A sum of squares for the transverse-field Ising model on a graph of five sites and five bonds

Each site has a spin ½ with Pauli matrices X, Y, Z, and a string is a product of these. Enclose the lowest eigenvalue E₀ of
  (a) H = −Z₁Z₂ − Z₂Z₃ − 3Z₂Z₄ − 3Z₂Z₅ − 3Z₄Z₅ − X₁ − 2X₂ − X₃ − 3X₄ − 3X₅
  (b) H = −2Z₁Z₂ − 2Z₂Z₃ + 2Z₂Z₄ + 2Z₂Z₅ + 2Z₄Z₅ − 3X₁ − 3X₂ − 3X₃ − 3X₄ − 3X₅

Bounds are rounded outwards (lower ones down, upper ones up). Unless stated otherwise, percentages come from the rounded numbers as printed.

(a) Giving each term its own lowest eigenvalue, E₀ ≥ −21. The aim is to write the energy as a constant plus squares A†A, whose means cannot be negative. H is unchanged by the site permutations (1 3) and (4 5). Average the ground state over the group that these generate, and write ≃ between operators that then have equal means. Then H ≃ −2Z₁Z₂ − 6Z₂Z₄ − 3Z₄Z₅ − 2X₁ − 2X₂ − 6X₄. In A†A, two strings with real coefficients leave a cross term only if they commute, and a relative factor i reverses that. Take
  A₁ = 2Z₂Z₄ − 3X₂ − 4iZ₂Y₄ − 4iZ₂Y₅
    A₁†A₁ = 45 − 16X₄ + 24Y₂Y₄ + 24Y₂Y₅ + 32Y₄Y₅ ≃ 45 − 16X₄ + 48Y₂Y₄ + 32Y₄Y₅
  A₂ = 2 + 6Z₂Z₄ − 8Z₄Z₅ − X₄ − 2iY₂Z₄ + 4iZ₄Y₅
    A₂†A₂ = 125 + 24Z₂Z₄ − 32Z₄Z₅ − 4X₄ − 96Z₂Z₅ − 24X₂ − 64X₅ + 4Y₂Y₄ − 8Y₄Y₅ − 16Y₂Y₅ ≃ 125 − 72Z₂Z₄ − 32Z₄Z₅ − 68X₄ − 24X₂ − 12Y₂Y₄ − 8Y₄Y₅
  A₃ = 3 − 2Z₁Z₂ − 2X₁
    A₃² = 17 − 12Z₁Z₂ − 12X₁
Let W = A₁†A₁ + 4A₂†A₂ + 8A₃², and compare it with the energy term by term:
operator | coefficient in W | in 48H
Z₁Z₂ | 8·(−12) = −96 | −96
Z₂Z₄ | 4·(−72) = −288 | −288
Z₄Z₅ | 4·(−32) = −128 | −144
X₁ | 8·(−12) = −96 | −96
X₂ | 4·(−24) = −96 | −96
X₄ | −16 + 4·(−68) = −288 | −288
Y₂Y₄ | 48 + 4·(−12) = 0 | 0
Y₄Y₅ | 32 + 4·(−8) = 0 | 0
1 | 45 + 4·125 + 8·17 = 681 | 0
So 48H ≃ W − 681 − 16Z₄Z₅. As ⟨W⟩ ≥ 0 and no string's mean exceeds 1 in size, E₀ ≥ (−681 − 16)/48 = −697/48 ≥ −14.5209.

For an upper bound, take these blocks side by side (unnormalized, with Z = 1 on ↑):
  |↑⟩ + 2|↓⟩ on site 1, with ⟨X₁⟩ = 4/5, ⟨Z₁⟩ = −3/5
  |↑⟩ + 6|↓⟩ on site 2, with ⟨X₂⟩ = 12/37, ⟨Z₂⟩ = −35/37
  |↑⟩ + 2|↓⟩ on site 3, with ⟨X₃⟩ = 4/5, ⟨Z₃⟩ = −3/5
  |↑⟩ + 4|↓⟩ on site 4, with ⟨X₄⟩ = 8/17, ⟨Z₄⟩ = −15/17
  |↑⟩ + 4|↓⟩ on site 5, with ⟨X₅⟩ = 8/17, ⟨Z₅⟩ = −15/17
A term's mean is the product of its parts' means in the blocks. This gives ⟨H⟩ = −(−3/5)·(−35/37) − (−35/37)·(−3/5) − 3·(−35/37)·(−15/17) − 3·(−35/37)·(−15/17) − 3·(−15/17)·(−15/17) − 4/5 − 2·(12/37) − 4/5 − 3·(8/17) − 3·(8/17) ≤ −13.5509.

Hence −14.5209 ≤ E₀ ≤ −13.5509, a gap of 7.2% of the trial energy's depth below the spectrum's mean (at 0). Numerically (uncertified) E₀ ≈ −13.9367, so the lower bound has 60% of the slack. Of the unrounded lower bound's slack in the ground state, in shares rounded to add up, the squares in turn hold 59%, 8%, 17%, and the leftover terms 16%.

(b) Term by term, E₀ ≥ −25. Average as before. Then H ≃ −4Z₁Z₂ + 4Z₂Z₄ + 2Z₄Z₅ − 6X₁ − 3X₂ − 6X₄. Take
  A₁ = 5 − 6X₂ − 2iZ₁Y₂ + 2iZ₂Y₄
    A₁†A₁ = 69 − 60X₂ − 24Z₁Z₂ − 24Y₂Y₄
  A₂ = 2 + 3Z₂Z₄ + 6Z₄Z₅ − iY₂Z₄ − 6iZ₄Y₅
    A₂†A₂ = 86 + 12Z₂Z₄ + 24Z₄Z₅ + 36Z₂Z₅ − 6X₂ − 72X₅ + 12Y₂Y₅ ≃ 86 + 48Z₂Z₄ + 24Z₄Z₅ − 6X₂ − 72X₄ + 12Y₂Y₄
  A₃ = 9 − 4Z₂Z₃ − 8X₃
    A₃² = 161 − 72Z₂Z₃ − 144X₃ ≃ 161 − 72Z₁Z₂ − 144X₁
Let W = A₁†A₁ + 2A₂†A₂ + A₃²:
operator | in W | in 24H
Z₁Z₂ | −24 − 72 = −96 | −96
Z₂Z₄ | 2·48 = 96 | 96
Z₄Z₅ | 2·24 = 48 | 48
X₁ | −144 | −144
X₂ | −60 + 2·(−6) = −72 | −72
X₄ | 2·(−72) = −144 | −144
Y₂Y₄ | −24 + 2·12 = 0 | 0
1 | 69 + 2·86 + 161 = 402 | 0
So 24H ≃ W − 402. As ⟨W⟩ ≥ 0, E₀ ≥ −67/4 = −16.75.

For an upper bound, start from the state with X₁ = X₂ = X₃ = X₄ = X₅ = 1. With c = cos θ and s = sin θ, U = exp(iθG/2) has U†PU = cP + i·sPG if P anticommutes with G. Apply U in turn for
  G = Z₄Y₅, c₁ = 24/25, s₁ = −7/25
  G = Y₁Z₂, c₂ = 24/25, s₂ = 7/25
  G = Z₂Y₃, c₃ = 24/25, s₃ = 7/25
  G = Z₂Y₄, c₄ = 24/25, s₄ = −7/25
Only products of the fixed strings have nonzero means in the starting state, so ⟨Z₁Z₂⟩ = s₂ = 7/25, ⟨Z₂Z₃⟩ = s₃ = 7/25, ⟨Z₂Z₄⟩ = c₁s₄ = −168/625, ⟨Z₂Z₅⟩ = 0, ⟨Z₄Z₅⟩ = s₁c₄ = −168/625, ⟨X₁⟩ = c₂ = 24/25, ⟨X₂⟩ = c₂c₃c₄ = 13824/15625, ⟨X₃⟩ = c₃ = 24/25, ⟨X₄⟩ = c₁c₄ = 576/625, ⟨X₅⟩ = c₁ = 24/25. This gives ⟨H⟩ = −2·(7/25) − 2·(7/25) + 2·(−168/625) + 2·(−168/625) − 3·(24/25) − 3·(13824/15625) − 3·(24/25) − 3·(576/625) − 3·(24/25) ≤ −16.2542.

Hence −16.75 ≤ E₀ ≤ −16.2542, a gap of 3.1% of the trial energy's depth below the spectrum's mean (at 0). Numerically E₀ ≈ −16.4147, so the lower bound has 68% of the slack. The squares hold 62%, 22%, 16%.